At which order in the interaction does each density-matrix bound fail? HSC⁻ with C–S at 2.7 Å, (10e, 8o)

The model geometry is Cs, with these bond lengths in Å: C–S 1.57; S–H 1.86. Angle: H–S–C 122°. From there C–S is set to 2.7 Å, the pieces moving rigidly. H is the Coulomb Hamiltonian of 10 electrons in the 8 active orbitals of a ¹A′ CASSCF/cc-pVDZ solution, with 7 inner orbitals (6 a′, 1 a″) kept full. The orbitals listed are the canonical Hartree–Fock orbitals of this H. This finite model is defined by its integrals in double precision, and its lower bounds say nothing about the continuum.

Orbitals (Cs labels; main atomic weights):
1 (a′): C 2s
2 (a′): σ(S–H); H 1s 48%, S 3p 46%
3 (a′): C 2p
4 (a′): σ(C–S); S 3p 85%, C 2p 13%
5 (a″): S 3pπ
6 (a″): C 2pπ
7 (a′): σ*(C–S, S–H); C 2p 54%, S 3p 22%
8 (a′): σ*(C–S, S–H); S 3p 40%, C 2p 34%

The determinant Φ with occupations |22222000⟩ lies at −435.6775 hartree. E is H's lowest singlet eigenvalue, in millihartree (mEh) from there, and −E will be called the correlation energy. Now let F be Φ's Fock operator and H(λ) = F + λ(H − F), with integrals again in double precision. E(λ) is its lowest singlet eigenvalue minus ⟨Φ|H(λ)|Φ⟩. How do the lower bounds on E(λ)/λ² depend on λ?

Energy bounds are rounded outwards (lower ones down, upper ones up). The gaps and percentages that follow come from the printed numbers.

⟨H⟩ is linear in the one- and two-electron density matrices (the moments), so its minimum under conditions that every state obeys is a lower bound, here certified in interval arithmetic. The minimizing moments are called the optimum. With annihilators a, occupations n = a†a and their total N, ⟨B†B⟩ ≥ 0 for any linear combination B of monomials aa (D), a†a† (Q) or a†a (G). For aaa (T1) or a†aa (T2), the three-electron terms cancel in ⟨B†B + BB†⟩ ≥ 0. The moments are spin-invariant, and obey the sum rules ⟨X(N − 10)⟩ = ⟨XS_z⟩ = 0 for X = 1 or a†a.

The orbital energies are −503, −200, −125, −119, −116, 289, 302, 364 mEh. As λ → 0, E/λ² tends to the MP2 energy. In it, moving electrons i,j → a,b gives −c(x² + y² − xy)/Δ, with the repulsion integrals x = (i,a|j,b) and y = (i,b|j,a), the rise Δ in orbital energies, and c = 1, 2 or 4 orderings of the indices. The largest terms are:
1,1 → 6,6: (1,6|1,6) = 110, so −110²/1584 = −7.6
2,2 → 7,8: (2,7|2,8) = −58, so −2×58²/1066 = −6.3
2,2 → 8,8: (2,8|2,8) = 78, so −78²/1128 = −5.4
2,2 → 7,7: (2,7|2,7) = 54, so −54²/1004 = −2.9
1,1 → 7,8: (1,7|1,8) = 48, so −2×48²/1672 = −2.8
1,1 → 7,7: (1,7|1,7) = 63, so −63²/1610 = −2.5
4,4 → 7,7: (4,7|4,7) = 42, so −42²/842 = −2.1
From unrounded integrals, all terms add up to −41.34 (uncertified).

Bounds on E/λ², from above by the numerically exact full-CI state Ψ, with each gap as a share of that correlation energy. Pauli caps each spin orbital at one electron, and – was not solved. At λ = 2 and −1, the lowest state is no longer one that resembles Φ.
λ | weight of Φ | upper | D+Pauli | DQ | DG | DQG | DQG+T1 | DQG+T1+T2
1/32 | 0.99996 | −41.868 | −111771 (266860%) | −110.7 (164%) | −53.13 (27%) | −44.01 (5.1%) | −42.869 (2.4%) | –
1/16 | 0.99985 | −42.412 | −56878 (134008%) | −110.8 (161%) | −54.02 (27%) | −44.64 (5.3%) | −43.422 (2.4%) | –
1/8 | 0.9994 | −43.5604 | −29580 (67806%) | −111.6 (156%) | −56.06 (29%) | −46.00 (5.6%) | −44.605 (2.4%) | −43.5616 (0.0028%)
1/4 | 0.9972 | −46.1179 | −16348 (35348%) | −116.2 (152%) | −61.12 (33%) | −49.07 (6.4%) | −47.309 (2.6%) | −46.1237 (0.013%)
1/2 | 0.9852 | −52.5605 | −9469 (17915%) | −273 (419%) | −76.6 (46%) | −57.17 (8.8%) | −54.73 (4.1%) | −52.6101 (0.094%)
1 | 0.665 | −83.16 | −5261 (6226%) | −1239 (1390%) | −181.6 (118%) | −107.2 (29%) | −102.47 (23%) | −88.31 (6.2%)
2 | 0.000 | −377.9 | −3058 (709%) | −1022 (170%) | −466.8 (24%) | −415.2 (9.9%) | −406.8 (7.6%) | −403.5 (6.8%)
−1/2 | 0.9929 | −35.2158 | −14115 (39981%) | −221.1 (528%) | −56.2 (60%) | −42.72 (21%) | −38.10 (8.2%) | −35.3342 (0.34%)
−1 | 0.000 | −755.8898 | −7425 (882%) | −1157 (53%) | −904.1 (20%) | −757.225 (0.18%) | −756.134 (0.032%) | −755.9074 (0.0023%)
seconds at λ = 1 | – | – | 0.2 | 0.3 | 0.4 | 0.5 | 0.9 | 6.2

If a gap in E goes as λᵖ, then doubling λ multiplies the gap in E/λ² by 2ᵖ⁻².
conditions | λ | p
D+Pauli | 1/32 to 1/16 | 2 + log₂(56835.588/111729.132) = 1.0
DQ | 1/32 to 1/16 | 2 + log₂(68.388/68.832) = 2.0
DG | 1/32 to 1/16 | 2 + log₂(11.608/11.262) = 2.0
DQG | 1/32 to 1/16 | 2 + log₂(2.228/2.142) = 2.1
DQG+T1 | 1/32 to 1/16 | 2 + log₂(1.010/1.001) = 2.0
DQG+T1+T2 | 1/4 to 1/2 | 2 + log₂(0.0496/0.0058) = 5.1
To judge by these couplings: D+Pauli fails already at first order; DQ, DG, DQG and DQG+T1 get the second-order (MP2) term wrong; DQG+T1+T2 has an error that falls much faster than λ².

An eigenvalue is the least value of a condition's mean square over B with coefficients of norm 1. These are uncertified, like the moments below (– if above −10⁻⁵).
λ | 1/8 | 1/4 | 1/2 | 1 | 2 | −1/2 | −1
G at the DQ optimum | −0.0056 | −0.025 | −1.1 | −2.0 | −1.9 | −0.46 | −1.9
T1 at the DQG optimum | −0.00006 | −0.00028 | −0.0017 | −0.037 | −0.13 | −0.0021 | −0.0019
T2 at the DQG optimum | −0.00010 | −0.00048 | −0.0030 | −0.057 | −0.20 | −0.0043 | −0.0038

At λ = 1/4, the DQ optimum violates G, for example on orbitals 7, 8 [σ*(C–S, S–H)]. For B = a†₇↑a₈↑, B†B = (1−n₇↑)n₈↑ = n₈↑ − n₇↑n₈↑ has the mean 0.001 in Ψ, but −0.002 in that optimum.

At λ = 1/4, the DQG optimum violates T1, for example on orbitals 1 [C 2s], 6 [C 2pπ] and 7, 8 [σ*(C–S, S–H)]. Take B₁ = a₈↑a₆↑a₁↓ and B₂ = a₇↑a₆↑a₁↓ (braces are anticommutators).
rounded mean of | Ψ | DQG
{B₁†, B₁} = n₁↓n₆↑n₈↑ + (1−n₁↓)(1−n₆↑)(1−n₈↑) = 1 − n₁↓ − n₆↑ − n₈↑ + n₁↓n₆↑ + n₁↓n₈↑ + n₆↑n₈↑ | 0.00020 | 0.00016
{B₂†, B₂} = n₁↓n₆↑n₇↑ + (1−n₁↓)(1−n₆↑)(1−n₇↑) | 0.00013 | 0.00008
{B₁†, B₂} = [n₁↓n₆↑ − (1−n₁↓)(1−n₆↑)]a†₈↑a₇↑ = −(1 − n₁↓ − n₆↑)a†₈↑a₇↑ | −0.00013 | −0.00018
In the last column the cross term's size exceeds the Cauchy–Schwarz limit √(0.00016×0.00008) = 0.00011. For B = B₁ + B₂, ⟨B†B + BB†⟩ = 0.00016 + 0.00008 − 2×0.00018 = −0.00012, against 0.00007 in Ψ.

At λ = 1/4, the DQG optimum violates T2, for example on orbitals 2 [σ(S–H)] and 7, 8 [σ*(C–S, S–H)]. Take B₁ = a†₇↓a₈↑a₂↑ and B₂ = a†₇↓a₇↑a₂↑.
rounded mean of | Ψ | DQG
{B₁†, B₁} = n₂↑(1−n₇↓)n₈↑ + (1−n₂↑)n₇↓(1−n₈↑) = n₇↓ − n₂↑n₇↓ + n₂↑n₈↑ − n₇↓n₈↑ | 0.00045 | 0.00040
{B₂†, B₂} = n₂↑n₇↑(1−n₇↓) + (1−n₂↑)(1−n₇↑)n₇↓ | 0.00049 | 0.00030
{B₁†, B₂} = [n₂↑(1−n₇↓) − (1−n₂↑)n₇↓]a†₈↑a₇↑ = (n₂↑ − n₇↓)a†₈↑a₇↑ | 0.00038 | 0.00041
In the last column the cross term's size exceeds the Cauchy–Schwarz limit √(0.00040×0.00030) = 0.00035. For B = B₁ − B₂, ⟨B†B + BB†⟩ = 0.00040 + 0.00030 − 2×0.00041 = −0.00012, against 0.00018 in Ψ.

At λ = 2, the DQ optimum violates G, for example on orbitals 3 [C 2p] and 5 [S 3pπ]. For B = a†₅↑a₃↓, B†B = n₃↓(1−n₅↑) = n₃↓ − n₃↓n₅↑ has the mean 0.030 in Ψ, but −0.552 in that optimum.

At λ = −1, the DG optimum violates Q, for example on orbitals 5 [S 3pπ] and 6 [C 2pπ]. For B = a†₅↑a†₆↑, B†B = (1−n₅↑)(1−n₆↑) = 1 − n₅↑ − n₆↑ + n₅↑n₆↑ has the rounded mean 0.000 in Ψ, but −0.109 in that optimum.

The DQ gap is 12 times the DG gap with repulsion (λ = 1), and 2.7 times it with attraction (λ = −1).